Frustrating spins 1 on a fan of 6 triangles

All 8 sites have spin s = 1. H = Σ J Sᵢ·Sⱼ over 13 bonds:
J = 3 on 2–3, 3–4, 4–5, 5–6
J = 1 on 1–8, 2–8, 4–8, 6–8, 7–8
J = x on 1–2, 3–8, 5–8, 6–7
As x rises from 0, bound the first point x* at which the ground state's total spin changes.

Bounds are rounded outwards (lower ones down, upper ones up), and the intercepts and slopes of the states' lines are rounded up. Percentages come from the printed bounds.

Write H = A + xB. For x ≤ 0, Lieb–Mattis applies to the sublattices {1,2,4,6,7} and {3,5,8}, of spins 5×1 = 5 and 3×1 = 3, so S = 2. Let E be the lowest energy with S = 2, and F that of the other 8 sectors. Certified diagonalization (<0.1 s) gives, at x = 0:
S | multiplets | energy ≥ | slope ⟨B⟩ ≤
0 | 91 | −21.326 | 1.857
1 | 232 | −22.076 | 2.473
2 | 280 | −22.966 | 3.173
3 | 238 | −20.073 | 3.197
4 | 154 | −15.980 | 3.230
5 | 76 | −10.544 | 3.289
The 3 sectors left out have energy ≥ −3.552.

Split B into solvable pieces, with S(…) summing spins:
  S₈·S(3,5) ≥ −1×(2 + 1) = −3
  S₁·S₂ ≥ −1×(1 + 1) = −2; likewise S₆·S₇
So B ≥ −3 − 2×2 = −7. By Weyl, F ≥ −22.076 − 7x while E's state at x = 0 gives E ≤ −22.965 + 3.173x, so x* ≥ 0.889/10.173 ≥ 0.0873.

E and F are concave, so they lie above their chords and below their states' lines ⟨A⟩ + x⟨B⟩. The spin holds while one of E's lines is under F's chords, and has changed once one of F's lines is under E's chords. A coarse scan first finds the spin changed at x = 1, so start there.
x = 1: E ≥ −20.517 with line −21.579 + 1.064x, and F ≥ −21.915 (S = 0) with line −17.883 − 4.031x.
  −22.965 + 3.173x minus F's chord is −0.889 at 0 and 2.123 at 1, so x* ≥ 1×0.889/3.012 ≥ 0.29.
  −17.883 − 4.031x minus E's chord is 5.083 at 0 and −1.397 at 1, so x* ≤ 1×5.083/6.48 ≤ 0.79.
x = 0.5: E ≥ −21.505 with line −22.801 + 2.595x, and F ≥ −21.193 (S = 1) with line −21.25 + 0.116x.
  [0, 0.5] is safe: at worst, at 0.5, −21.503 < −21.193.
  −22.801 + 2.595x minus F's chord is −0.3105 at 0.5 and 1.709 at 1, so x* ≥ 0.5 + 0.5×0.3105/2.0195 ≥ 0.576.
  −21.25 + 0.116x minus E's chord is 0.313 at 0.5 and −0.617 at 1, so x* ≤ 0.5 + 0.5×0.313/0.93 ≤ 0.669.
x = 0.7: E ≥ −21.025 with line −22.548 + 2.178x, and F ≥ −21.22 (S = 1) with line −20.939 − 0.399x.
  −22.548 + 2.178x minus F's chord is −0.266 at 0.5 and 0.1966 at 0.7, so x* ≥ 0.5 + 0.2×0.266/0.4626 ≥ 0.615.
  −20.939 − 0.399x minus E's chord is 0.3665 at 0.5 and −0.1933 at 0.7, so x* ≤ 0.5 + 0.2×0.3665/0.5598 ≤ 0.631.
x = 0.62: E ≥ −21.206 with line −22.6714 + 2.3637x, and F ≥ −21.1963 (S = 1) with line −21.0853 − 0.1787x.
  [0.5, 0.62] is safe: at worst, at 0.62, −21.205 < −21.197.
  −22.6714 + 2.3637x minus F's chord is −0.009606 at 0.62 and 0.20319 at 0.7, so x* ≥ 0.62 + 0.08×0.009606/0.212796 ≥ 0.6236.
  −21.0853 − 0.1787x minus E's chord is 0.009906 at 0.62 and −0.18539 at 0.7, so x* ≤ 0.62 + 0.08×0.009906/0.195296 ≤ 0.6241.

So 0.6236 ≤ x* ≤ 0.6241. The width is 0.080% of the lower end, and Weyl's bound reached 14% of that end. To first order in x, S = 0 would cross at (−21.326 + 22.966)/(3.173 − 1.857) ≈ 1.25. Classical spins start to cant near 0.485. Further diagonalization finds a ground state with S = 1 at x = 0.626; S = 0 at x = 1, 1.5, 2, 3, 5 and 10.